A sum of squares for three coupled anharmonic coordinates

(a) A particle in three dimensions has H = −∇² + V with V = x⁴ + 2x²z² + 9y⁴ − 4y²z² + z⁴/2 + x²/2 + y² (ħ²/2m = 1). E₀ is its lowest energy. Enclose E₀ between a sum of squares and a Gaussian.
(b) As in (a), with V = x⁴ + 2x²z² + 9y⁴ − 4y²z² + z⁴/2 + x²/2 + 2y².
(c) As in (a), with V = x⁴ + 2x²z² + 9y⁴ − 4y²z² + z⁴/2 + x²/2 + 9y².

Bounds are rounded outwards (lower ones down, upper ones up). Gaps and percentages come from the rounded numbers as printed.

(a) For any real vector field W, H = ΣAᵢ†Aᵢ + U with Aᵢ = ∂ᵢ + Wᵢ and U = V + div W − |W|². So E₀ ≥ min U.

W = (x/2, y/2, z/2) has div W = 3/2 and |W|² = x²/4 + y²/4 + z²/4, so
  U = x⁴ + 2x²z² + 9y⁴ − 4y²z² + z⁴/2 + x²/4 + 3y²/4 − z²/4 + 3/2
    = (x² − y² + 1/8)² + 8(y² − z²/4 + 1/16)² + 2x²y² + 2x²z² + 93/64
and E₀ ≥ 93/64 > 1.45.

W = (4x/3, 4y/3, z/3) has div W = 3 and |W|² = 16x²/9 + 16y²/9 + z²/9, so
  U = x⁴ + 2x²z² + 9y⁴ − 4y²z² + z⁴/2 − 23x²/18 − 7y²/9 − z²/9 + 3
    = (x² − y²/4 + z²/4 − 23/36)² + (143/16)(y² − 31z²/143 − 79/1287)² + (5/286)(z² − 38/45)² + x²y²/2 + 3x²z²/2 + 1031/405
and E₀ ≥ 1031/405 > 2.54.

Upper bound. Let ψ² be Gaussian with variances (α, β, δ) and mean 0, so that its kinetic energy is 1/(4α) + 1/(4β) + 1/(4δ). Here ⟨V⟩ = 3α² + 2αδ + 27β² − 4βδ + 3δ²/2 + α/2 + β. With α = 3/10, β = 1/5 and δ = 2/5, E₀ ≤ (5/6 + 5/4 + 5/8) + (27/100 + 6/25 + 27/25 − 8/25 + 6/25 + 3/20 + 1/5) = 2741/600 < 4.57.

So 2.54 ≤ E₀ ≤ 4.57, a gap of 46% of the zero-point energy. Numerically (uncertified) E₀ ≈ 4.373. On the same scale the lower bounds 1.45 and 2.54 miss it by 67% and 42%, and the upper by 4.5%.

(b) W = (2x/3, 2y/3, 2z/3) has div W = 2 and |W|² = 4x²/9 + 4y²/9 + 4z²/9, so
  U = x⁴ + 2x²z² + 9y⁴ − 4y²z² + z⁴/2 + x²/18 + 14y²/9 − 4z²/9 + 2
    = (x² − y²/2 + 1/36)² + (35/4)(y² − 8z²/35 + 19/210)² + (3/70)(z² − 26/27)² + x²y² + 2x²z² + 1835/972
and E₀ ≥ 1835/972 > 1.88.

W = (4x/3, 5y/3, z/3) has div W = 10/3 and |W|² = 16x²/9 + 25y²/9 + z²/9, so
  U = x⁴ + 2x²z² + 9y⁴ − 4y²z² + z⁴/2 − 23x²/18 − 7y²/9 − z²/9 + 10/3
    = (x² − y²/4 + z²/4 − 23/36)² + (143/16)(y² − 31z²/143 − 79/1287)² + (5/286)(z² − 38/45)² + x²y²/2 + 3x²z²/2 + 1166/405
and E₀ ≥ 1166/405 > 2.87.

Upper bound. Here ⟨V⟩ = 3α² + 2αδ + 27β² − 4βδ + 3δ²/2 + α/2 + 2β. With α = 1/4, β = 1/6 and δ = 1/2, E₀ ≤ (1 + 3/2 + 1/2) + (3/16 + 1/4 + 3/4 − 1/3 + 3/8 + 1/8 + 1/3) = 75/16 < 4.69.

So 2.87 ≤ E₀ ≤ 4.69, a gap of 40% of the zero-point energy. Numerically (uncertified) E₀ ≈ 4.554. On the same scale the lower bounds 1.88 and 2.87 miss it by 59% and 37%, and the upper by 3.0%.

(c) W = (x, y, z) has div W = 3 and |W|² = x² + y² + z², so
  U = x⁴ + 2x²z² + 9y⁴ − 4y²z² + z⁴/2 − x²/2 + 8y² − z² + 3
    = (x² − 2y² + z²/2 − 3/4)² + 5(y² − z²/5 + 1/10)² + (1/20)(z² − 1/2)² + 4x²y² + x²z² + x² + 4y² + 19/8
and E₀ ≥ 19/8 > 2.37.

W = (5x/4, 3y, z/2) has div W = 19/4 and |W|² = 25x²/16 + 9y² + z²/4, so
  U = x⁴ + 2x²z² + 9y⁴ − 4y²z² + z⁴/2 − 17x²/16 − z²/4 + 19/4
    = (x² + z²/6 − 17/32)² + 9(y² − 2z²/9)² + (1/36)(z² − 21/16)² + 5x²z²/3 + 2263/512
and E₀ ≥ 2263/512 > 4.41.

Upper bound. Here ⟨V⟩ = 3α² + 2αδ + 27β² − 4βδ + 3δ²/2 + α/2 + 9β. With α = 1/4, β = 1/8 and δ = 1/2, E₀ ≤ (1 + 2 + 1/2) + (3/16 + 1/4 + 27/64 − 1/4 + 3/8 + 1/8 + 9/8) = 367/64 < 5.74.

So 4.41 ≤ E₀ ≤ 5.74, a gap of 24% of the zero-point energy. Numerically (uncertified) E₀ ≈ 5.628. On the same scale the lower bounds 2.37 and 4.41 miss it by 58% and 22%, and the upper by 2.0%.